Delsarte–Yudin and Cohn–Woo three-point bounds for 65 particles on the sphere S¹² with the long-range repulsion −r

N = 65 classical particles lie on the unit sphere in ℝ¹³, and r is the chord between two. The energy E sums −r over all 2080 pairs, and E₀ is its minimum.

Bounds are rounded outwards (lower ones down, upper ones up). The percentages that pairs and triples leave or close come from the printed bounds.

With t = x·y = 1 − r²/2, a pair has f(t) = −(2 − 2t)^(1/2). The zonal polynomials of S¹² are P₁ = t, P₂ = (13t² − 1)/12, P₃ = (5t³ − t)/4, P₄ = (85t⁴ − 30t² + 1)/56, … By the addition theorem, each structure factor S_k = 1 + (2/65) Σ_pairs P_k(t) is a sum of squares. For h = Σ c_k P_k,
E = 2112.5 c₀ − 32.5 h(1) + Σ_pairs (f − h) + 32.5 Σ_(k≥1) c_k S_k,
so E₀ ≥ 2112.5 c₀ − 32.5 h(1) if h ≤ f and c₁, c₂, … ≥ 0.

Where should h touch f? The uniform moments are ⟨t^j⟩ = 0, 1/13, 0, 1/65, … If S₁ to S_m vanished, a particle's 64 partners would have Σ t^j = 65⟨t^j⟩ − 1 = −1, 4, −1, 0, … up to j = m. Rule m, the Gauss or Radau quadrature for these sums, puts w partners at each root t of a polynomial. As f's derivatives are nonnegative, its Hermite interpolant there is an h ≤ f. Each has c_k ≥ 0, and proves E₀ ≥ 32.5 Σ w f. The last column is the rule's own 1 + Σ w P_(m+1)(t), which no real configuration can make negative. All entries are calculated from the unrounded t and w.
m | polynomial | t (w) | f(t) | lower bound | S_(m+1)
1 | 64t + 1 | −0.016 (64) | −1.425 | −2964.5 | −4.3
2 | (t + 1)(21t − 1) | −1 (3.86), 1/21 (60.14) | −2.000, −1.380 | −2948.51 | −3.6
3 | 17t² + 4t − 1 | −0.387 (19.89), 0.152 (44.11) | −1.666, −1.302 | −2943.756 | 0.71
At m = 4 the rule needs w = −1.3 at t = −1. Rule 3 has S₅ = 1.6, S₆ = 1.1, S₇ = 0.74, S₈ = 0.98, S₉ = 1.1, and nothing negative up to k = 16, so by duality those degrees add nothing.

For an explicit h of degree 3, round the nodes to −0.4, −0.4, 0.15, 0.15 (doubled where h is tangent). Calculated unrounded and shown to 6 decimals, f's divided differences are
order 0: −1.67332, −1.67332, −1.30384, −1.30384
order 1: 0.597614, 0.671781, 0.766965
order 2: 0.134849, 0.173062
order 3: 0.069478
h = −1.67332 + 0.597614(t + 0.4) + 0.134849(t + 0.4)² + 0.069478(t + 0.4)²(t − 0.15)
= −1.414366 + 0.708272t + 0.18001t² + 0.069478t³
= −1.400519 + 0.722168 P₁ + 0.166163 P₂ + 0.055583 P₃.
Here f − h = (t + 0.4)²(t − 0.15)² f⁽⁴⁾(ξ)/24 ≥ 0, h(1) = −0.45661 and E₀ ≥ −2943.76.

Could real particles follow rule 3? Call its shells A, B. The polynomials ℓ_a = Σ ℓ_ak P_k that are 1 on shell a and 0 on the others are 0.2818 − 1.8549 P₁, 0.7182 + 1.8549 P₁. Sums of their products would be uniform averages, so a pair in shell c, at t, would carry 65 Σ ℓ_ak ℓ_bk P_k(t)/n_k − ℓ_a(1)δ_bc − ℓ_b(1)δ_ac triangles with the other sides a and b, where n_k = 1, 13 counts harmonics. The table uses the unrounded t and ℓ.
ab on c | Gram determinant | count
AA on A | 0.434 | 1.646
AB on A | 0.723 | 17.243
BB on A | 0.786 | 26.868
AA on B | 0.723 | 7.774
AB on B | 0.786 | 12.115
BB on B | 0.938 | 30.997
The counts aren't all integers. About one particle, each of its B partners would see others at azimuthal cosines −0.42 (×12.115), 0.132 (×30.997), so (from the unrounded values) their structure factors on S¹¹ would start 0, 0, 0.22, 0.94, 1.5, 1.

For three distinct particles x, y, z let u = x·y, v = x·z, p = y·z − uv and q = (1 − u²)(1 − v²). The zonal polynomials of the azimuths about x become Q₀ = 1, Q₁ = p, Q₂ = (12p² − q)/11, Q₃ = (14p³ − 3pq)/11, Q₄ = (224p⁴ − 84p²q + 3q²)/143, Q₅ = (288p⁵ − 160p³q + 15pq²)/143, … Averaged over triples, M_k[i, j] = 63⟨u^i v^j Q_k⟩ + ⟨u^(i+j) (1 − u²)^k⟩ is positive semidefinite, by the same addition theorem, and the Gram determinant requires q ≥ p². A semidefinite program adds this up to total degree D, and interval arithmetic verifies its bound.
D | moments | nearest shells t (w) with w > 0.06, uncertified | lower bound | seconds
6 | 22 | −0.39 (19.9), 0.15 (44.1) | no gain | 0.1
8 | 40 | −0.39 (19.9), 0.15 (44.1) | no gain | 0.3
10 | 66 | −0.39 (19.9), 0.15 (44.1) | no gain | 0.6
12 | 101 | −0.39 (19.9), 0.15 (44.1) | no gain | 1.6

The best of 417 numerical descents has, numerically, 16 kinds of site, with t from −0.707 to 0.319. Its verified energy gives −2943.756 ≤ E₀ ≤ −2943.595. Random positions average −2911.14, so the correlation energy (the amount that the upper bound saves) is 32.46. Pairs alone leave 0.50% of the correlation energy. Triples close 0% of that at D = 6, 0% at D = 8, 0% at D = 10 and 0% at D = 12, leaving 0.50%.